Conditions for an energy difference from 2-RDM bounds: 4 electrons in 6 orbitals of the molecule B=C=[SiH]C

The molecule C₂H₅BSi (SMILES B=C=[SiH]C, with its heavy atoms numbered from the left). Its heavy atoms lie in the xy plane. Bond lengths in Å: B–C2 1.35; C2–Si 1.75. We keep 4 electrons in 6 localized RHF/6-31G orbitals, and freeze the other 32. Filled in the mean field: 1 = π(B–C2), 2 = πz(B–C2–Si). Empty: 3 = πz*(C2–Si), 4 = πz*(B–C2), 5 = π*(B–C2), 6 = outer π(B–C2). Outer orbitals lie beyond the valence shells.

H = Σ h_pq E_pq + ½ Σ (pq|rs)(E_pq E_rs − δ_qr E_ps), where E_pq = a_p†a_q + b_p†b_q, and a and b annihilate up and down electrons. Our bounds are for this finite model, defined by these rounded integrals, with h_pq = h_qp, (pq|rs) = (qp|rs) = (rs|pq) and all others zero. Repulsion integrals under 5 were replaced by their mean field. All energies are in millihartree.
h11 = −1437, h22 = −1382, h33 = −997, h44 = −1025, h55 = −1064, h66 = −511, h15 = 171, h16 = 148, h23 = −253, h24 = 89, h34 = 26, h56 = −47
(11|11) = 424, (11|22) = 356, (11|33) = 292, (11|44) = 351, (11|55) = 402, (11|66) = 386, (22|22) = 370, (22|33) = 327, (22|44) = 322, (22|55) = 329, (22|66) = 337, (33|33) = 359, (33|44) = 241, (33|55) = 258, (33|66) = 293, (44|44) = 443, (44|55) = 399, (44|66) = 312, (55|55) = 442, (55|66) = 359, (66|66) = 381
(12|12) = 15, (13|13) = 7, (14|14) = 9, (15|15) = 106, (16|16) = 56, (23|23) = 88, (24|24) = 64, (25|25) = 8, (26|26) = 7, (34|34) = 23, (45|45) = 18, (56|56) = 56
(11|15) = −56, (11|16) = −58, (11|23) = 94, (11|24) = −23, (11|34) = −44, (11|56) = 40, (22|15) = −60, (22|16) = −45, (22|23) = 74, (22|24) = −44, (22|34) = −40, (22|56) = 38, (33|15) = −68, (33|16) = −36, (33|23) = 10, (33|24) = −62, (33|34) = −21, (33|56) = 40, (44|15) = 32, (44|16) = −56, (44|23) = 83, (44|24) = 49, (44|34) = −24, (44|56) = −14, (55|15) = 6, (55|16) = −73, (55|23) = 90, (55|24) = 16, (55|34) = −35, (55|56) = 6, (66|15) = −68, (66|16) = −49, (66|23) = 77, (66|24) = −34, (66|34) = −41, (66|56) = 48
(12|13) = 8, (12|25) = −5, (12|35) = −5, (12|45) = 11, (13|35) = −5, (13|45) = 5, (14|25) = 8, (14|45) = 7, (15|16) = 20, (15|23) = −24, (15|24) = 64, (15|34) = 27, (15|56) = −65, (16|23) = −32, (16|24) = 8, (16|34) = 19, (16|56) = −27, (23|24) = −10, (23|34) = −39, (23|56) = 26, (24|34) = 21, (24|56) = −39, (25|35) = 5, (34|56) = −22

Let Δ be the energy of the lowest doublet with 3 electrons less that of the lowest singlet with 4, which is an ionization energy within these orbitals. The difference of two lower bounds only estimates Δ. A rigorous window takes each lower bound against the other state's upper bound, so its width is the sum of the two gaps. Which conditions narrow it? The variational 2-RDM (two-electron reduced density matrix) lower bound, or bootstrap, is a semidefinite program. Its unknowns are the one- and two-body moments (expectation values), and it minimizes ⟨H⟩ under conditions that the true state meets. The moments that it finds, the minimizer, need not be those of any state. They can be taken real, and averaged over spin rotations and the changes of orbitals' signs that leave H unchanged. For an open shell, averaging over rotations makes the program smaller but the bound weaker. We start with the sum rules ⟨N⟩ = 4, ⟨E_pq N⟩ = 4⟨E_pq⟩ and ⟨S²⟩ = 0 for the singlet, or ⟨N⟩ = 3, ⟨E_pq N⟩ = 3⟨E_pq⟩ and ⟨S²⟩ = ¾ for the doublet, and with ⟨O†O⟩ ≥ 0 for every O that removes two electrons (the P condition), adds two (Q) or moves one (G). At each step we try further conditions, going on to larger ones, up to a limit, if none gains much. We shortlist them by their results, and from that list keep for both states the cheapest that narrows the window at least three quarters as much as the best. Where a cost differs between the states we give the larger.

For orbital 1, say, α1 = a1†a1, β1 = b1†b1, α1′ = 1 − α1, n1 = E11, m1 = 2 − n1, q1 = n1 − 1, S1 is its spin, and s1 and d1 project on single and double occupation. Numbers are computed in floating point unless they are called proved. Proved bounds are rounded outwards. Unproved energies and gains can be off by 1 in their last digit, as we round them so that they add up. Working uses the printed numbers, an expectation value given without working uses the unrounded moments, and a 0 may be a small number rounded.

The upper bounds come from trial states. Their main configurations are given as the number of electrons in each orbital, with their weights rounded down.
With 4 electrons, the lowest singlet eigenvector is at −3504.628, with 220000 92.4%, 202000 2.6%, 020020 1.7%, 110110 1.4%, 200200 0.50%, 201100 0.22%.
With 3 electrons, the lowest doublet eigenvector is at −3198.202, with 120000 88.0%, 111000 7.7%, 020010 1.2%, 010110 1.1%, 100200 0.76%, 110100 0.40%.
They put Δ at 306.426.

Step 1. P, Q and G leave gaps of 2.241 and 1.678. So the difference of the two lower bounds has an error of +0.563, and the window on Δ has width 3.919.

We look at the singlet. We show a few of the moments, rounded, in units of 10⁻⁵. We mostly pick ones that differ a lot from the trial state's, or that a test below depends on.
moment | meaning | trial state | minimizer
d3 | πz*(C2–Si) doubly occupied | 2740 | 2918
d6 | outer π(B–C2) doubly occupied | 63 | 105
m1 | holes in π(B–C2) | 6063 | 6838
m1n5 | holes in π(B–C2) times electrons in π*(B–C2) | 9543 | 10789
S4·S5 | spin correlation of πz*(B–C2) and π*(B–C2) | −291 | −495
E51² | a pair from π(B–C2) to π*(B–C2) | −26574 | −28579
E43m2 | an electron from πz*(C2–Si) to πz*(B–C2), times holes in πz(B–C2–Si) | 2891 | 3034
Against the trial state, the minimizer changes the terms of H that move no electrons by +4.13. Among the others, it saves most on moving a pair from π(B–C2) to π*(B–C2) (−2.12), then a pair from πz(B–C2–Si) to πz*(B–C2) (−2.10), then a pair from πz(B–C2–Si) to πz*(C2–Si) (−0.64).

To find the numbered tests, we scan thousands of simple inequalities at the minimizer, and pick a few that it breaks, favouring short ones with a large estimated gain.

(1) X = α1′ + β6 − α5 − α6 takes integer values, so X(X − 1) ≥ 0.
⟨½X(X − 1)⟩ = ⟨α5 + α6 − α1′α5 − α1′α6 + α1′β6 + α5α6 − α5β6 − α6β6⟩ = 3080 + 213 − 3080 − 213 + 94 + 3 − 18 − 105 = −26, which is impossible. The trial state gives 28.6. Mixing in 26/54.6 ≈ 48% of the trial state would repair it, so alone it can close at most that much of the gap.

Erdahl's T2 condition is ⟨O†O + OO†⟩ ≥ 0 for any sum O of products of a creator followed by two annihilators. The three-body terms cancel.
(2) This tests the amplitude for moving an electron from πz*(C2–Si) to πz*(B–C2) with the T2 operators u = b3†a2a3, v = b3†a3a4 and w = b4†a2a3, writing (u,v) for ⟨u†v + vu†⟩.
(u,u) = ⟨α2α3β3′ + α2′α3′β3⟩ = ⟨α3 − α2′α3 + α2′β3 − α3β3⟩ = 3180 − 3180 + 2971 − 2918 = 53
(v,v) = ⟨α3β3′α4 + α3′β3α4′⟩ = ⟨β3 − α3β3 + α3α4 − β3α4⟩ = 3180 − 2918 + 126 − 227 = 161
(w,w) = ⟨α2α3β4′ + α2′α3′β4⟩ = ⟨α3 − α2′α3 + α2′β4 − α3β4⟩ = 3180 − 3180 + 1065 − 227 = 838
(u,v) = ⟨−a4†a2α3 + a4†a2β3⟩ = −2 + 164 = 162
(u,w) = ⟨b4†b3α2′ − b4†b3α3⟩ = 849 − 509 = 340
(v,w) = ⟨a4†b4†b3a2⟩ = 296
For O = 5u − 2v − w, (O,O) = 25(53) + 4(161) + 838 − 20(162) − 10(340) + 4(296) = −2649, which is impossible. The trial state gives 445.

We look at the doublet. The unit is now 10⁻⁴.
moment | meaning | trial state | minimizer
m2 | holes in πz(B–C2–Si) | 1160 | 1818
q1 | excess electrons in π(B–C2) | −287 | 331
s1 | π(B–C2) singly occupied | 9708 | 9106
E51² | a pair from π(B–C2) to π*(B–C2) | 0 | −255
E41E52 | electrons from π(B–C2) to πz*(B–C2) and from πz(B–C2–Si) to π*(B–C2) | 508 | 253
Against the trial state, the minimizer changes the terms of H that move no electrons by +1.39. Among the others, it saves most on moving a pair from π(B–C2) to π*(B–C2) (−2.70), then two electrons from π(B–C2) and πz(B–C2–Si) to πz*(B–C2) and π*(B–C2) (−1.48).

T1 is like T2, but for products of three annihilators. T2′ extends T2 by letting each of its two squares add its own single annihilators, on any of the same orbitals, to O. Braces limit O to some orbitals. Three sets in braces give the orbitals for each of O's three factors. Doublet or quartet limits O to that spin. We can ask that a few orbitals have a positive reduced density matrix, with only the electron numbers and spins that the other orbitals can complete. Its higher moments are new unknowns, shared with any other condition on those orbitals.
A condition's cost is its number of Lagrange multipliers: one for an equation or inequality, and r(r + 1)/2 for each spin block with r rows, which makes 2034 for P, Q and G. Its gain is the rise in the bound when we add it and solve again.
To search for good orbitals for a type of condition, we estimate the gains of many choices for one state, solve with up to three of the most promising, and list the best for that state. Other candidates may just take the orbitals of a numbered test. In all we solve with 28 conditions, and list 11. From a long list like this one we also drop some at random, but never the best of all for that state.
condition | cost | singlet's gain | doublet's gain | error | width
(1) alone | 1 | 0.037 | 0.000 | +0.526 | 3.882
T2 on {1,6} | 39 | 0.034 | 0.000 | +0.529 | 3.885
T2 on {3,4}†{3}{2,4} | 46 | 0.097 | 0.000 | +0.466 | 3.822
quartet T2 on {2,3}†{2,4,5}{3,4,5} | 78 | 0.148 | 0.000 | +0.415 | 3.771
T2′ on {1,2} | 81 | 0.000 | 0.000 | +0.563 | 3.919
density matrix of {2,3,4} | 91 | 0.210 | 0.001 | +0.354 | 3.708
density matrix of {1,5,6} | 91 | 0.095 | 0.001 | +0.469 | 3.823
T1 on {2,3,4,6} | 220 | 0.078 | 0.000 | +0.485 | 3.841
T1 on {1,2,3,4,5} | 875 | 0.202 | 0.173 | +0.534 | 3.544
density matrices of {2,3,4,5} and {2,3,4,6} | 1014 | 0.578 | 0.306 | +0.291 | 3.035
T2′ on {2,3,4,5}†{1,2}{1,2,3,4} | 1921 | 0.391 | 0.446 | +0.618 | 3.082
We keep the density matrices of {2,3,4,5} and {2,3,4,6}, and the gaps become 1.663 and 1.372.

Step 2. The singlet has the larger gap.
moment | meaning | trial state | minimizer
d6 | outer π(B–C2) doubly occupied | 6 | 10
m1 | holes in π(B–C2) | 606 | 654
n5 | electrons in π*(B–C2) | 566 | 608
S1·S6 | spin correlation of π(B–C2) and outer π(B–C2) | −17 | −18
E51² | a pair from π(B–C2) to π*(B–C2) | −2657 | −2793

The negative eigenvalues of the whole T1 matrix, over spin orbitals, add up to −114 in those units, with most weight on products of the orbitals 115 (27%), 114 (18%), 125 (9%) and 234 (9%). Those of T2 add up to −1301, led by 1†23 (5%), 3†13 (4%), 2†12 (4%) and 2†15 (3%).

(3) This tests the amplitude for moving an electron from π(B–C2) to outer π(B–C2) with the T2 operators u = b6†a1a6, v = b5†a5a6 and w = b5†a1a6.
(u,u) = ⟨α1α6β6′ + α1′α6′β6⟩ = ⟨α6 − α1′α6 + α1′β6 − α6β6⟩ = 22 − 22 + 10 − 10 = 0
(v,v) = ⟨α5β5′α6 + α5′β5α6′⟩ = ⟨β5 − α5β5 + α5α6 − β5α6⟩ = 304 − 214 + 4 − 4 = 90
(w,w) = ⟨α1β5′α6 + α1′β5α6′⟩ = ⟨α6 + α1′β5 − α1′α6 − β5α6⟩ = 22 + 219 − 22 − 4 = 215
(u,v) = ⟨−a5†b6†b5a1⟩ = −9
(u,w) = ⟨b6†b5α1′ − b6†b5α6⟩ = 11 − 3 = 8
(v,w) = ⟨−a5†a1β5 + a5†a1α6⟩ = −(−46) + 0 = 46
For O = 16u + 2v − w, (O,O) = 256(0) + 4(90) + 215 + 64(−9) − 32(8) − 4(46) = −441, which is impossible. The trial state gives 48.

We solve with 34 conditions, and list 11.
condition | cost | singlet's gain | doublet's gain | error | width
(3) with any coefficients | 6 | 0.043 | 0.000 | +0.248 | 2.992
T2 on {5,6}†{6}{1,5} | 46 | 0.043 | 0.000 | +0.248 | 2.992
T2′ on {1,6} | 81 | 0.007 | 0.000 | +0.284 | 3.028
T2 on {2,3,4,5}†{5}{1,2} | 172 | 0.004 | 0.000 | +0.287 | 3.031
quartet T2 on {1,2,3,4} | 300 | 0.000 | 0.056 | +0.347 | 2.979
T2′ on {1,5,6} | 606 | 0.085 | 0.000 | +0.206 | 2.950
T2 on {2,3,4}†{1,5,6}{2,3,4} | 1863 | 0.271 | 0.083 | +0.103 | 2.681
all of T1 | 2695 | 0.301 | 0.238 | +0.228 | 2.496
T2′ on {1,3,4,5}†{1,2,4}{2,3,4,5} | 4761 | 0.283 | 0.383 | +0.391 | 2.369
T2′ on {1,2,3,4,5} | 10455 | 0.726 | 1.019 | +0.584 | 1.290
T2 on {1,2,3,4,5,6}†{1,2,3,4}{2,3,4,5} | 11421 | 0.704 | 0.393 | −0.020 | 1.938
We keep T2′ on {1,2,3,4,5}, and the gaps become 0.937 and 0.353. The window is narrower, but the two errors cancel less well than before.

Step 3. The singlet has the larger gap. The unit is now 10⁻⁵.
moment | meaning | trial state | minimizer
d6 | outer π(B–C2) doubly occupied | 63 | 91
m1 | holes in π(B–C2) | 6063 | 6365
n5 | electrons in π*(B–C2) | 5661 | 5879
S1·S6 | spin correlation of π(B–C2) and outer π(B–C2) | −165 | −183
E51² | a pair from π(B–C2) to π*(B–C2) | −26574 | −27147

(4) This tests the amplitude for moving an electron from π(B–C2) to outer π(B–C2) with the T2 operators u = b6†a1a6, v = b6†a1a5 and w = b5†a5a6.
(u,u) = ⟨α1α6β6′ + α1′α6′β6⟩ = ⟨α6 − α1′α6 + α1′β6 − α6β6⟩ = 13
(v,v) = ⟨α1α5β6′ + α1′α5′β6⟩ = ⟨α5 − α1′α5 + α1′β6 − α5β6⟩ = 105
(w,w) = ⟨α5β5′α6 + α5′β5α6′⟩ = ⟨β5 − α5β5 + α5α6 − β5α6⟩ = 891
(u,v) = ⟨a6†a5 − a6†a5α1′ − a6†a5β6⟩ = −30
(u,w) = ⟨−a5†b6†b5a1⟩ = −112
(v,w) = ⟨a6†b6†b5a1⟩ = 14
For O = 8u + 2v + w, (O,O) = 64(13) + 4(105) + 891 + 32(−30) + 16(−112) + 4(14) = −553, which is impossible. The trial state gives 401.

condition | cost | singlet's gain | doublet's gain | error | width
(4) for every choice of orbitals | 120 | 0.019 | 0.000 | +0.565 | 1.271
T2 on {5,6}†{1,5}{5,6} | 126 | 0.032 | 0.000 | +0.552 | 1.258
all of T1 | 2695 | 0.020 | 0.115 | +0.679 | 1.155
quartet T2 on {1,2,3,4,6}†{1,3,4,5,6}{2,3,4,5,6} | 2850 | 0.134 | 0.018 | +0.468 | 1.138
T2 on {1,2,4,5,6} | 9150 | 0.128 | 0.000 | +0.456 | 1.162
T2′ on {1,2,4,5,6} | 10455 | 0.143 | 0.000 | +0.441 | 1.147
We keep all of T1, and the gaps become 0.917 and 0.238. The window is narrower, but the two errors cancel less well than before.

In one more step we find no promising test that differs much from the earlier ones. We solve with 4 conditions, but the one that we would keep narrows the window by only 9%. We stop without it.

For comparison, P, Q and G would leave 1.736 and 1.463 with all of T1 at a cost of 2695, or 0.104 and 0.111 with all of T2′ at a cost of 30201.

For the member of the multiplet with Sz = S, which S₊ annihilates, instead of the average over rotations, P, Q and G alone would cost 5772 and leave an energy gap of 0.218 for the doublet.

For the conditions that we kept, the Lagrange multipliers write H as a constant plus terms with nonnegative expectation values (a sum-of-squares certificate, too long to print). Rounding them and the trial states, checking in exact arithmetic and rounding the result outwards proves −3505.545 ≤ E(singlet) ≤ −3504.627 and −3198.441 ≤ E(doublet) ≤ −3198.201.
So 306.186 ≤ Δ ≤ 307.344.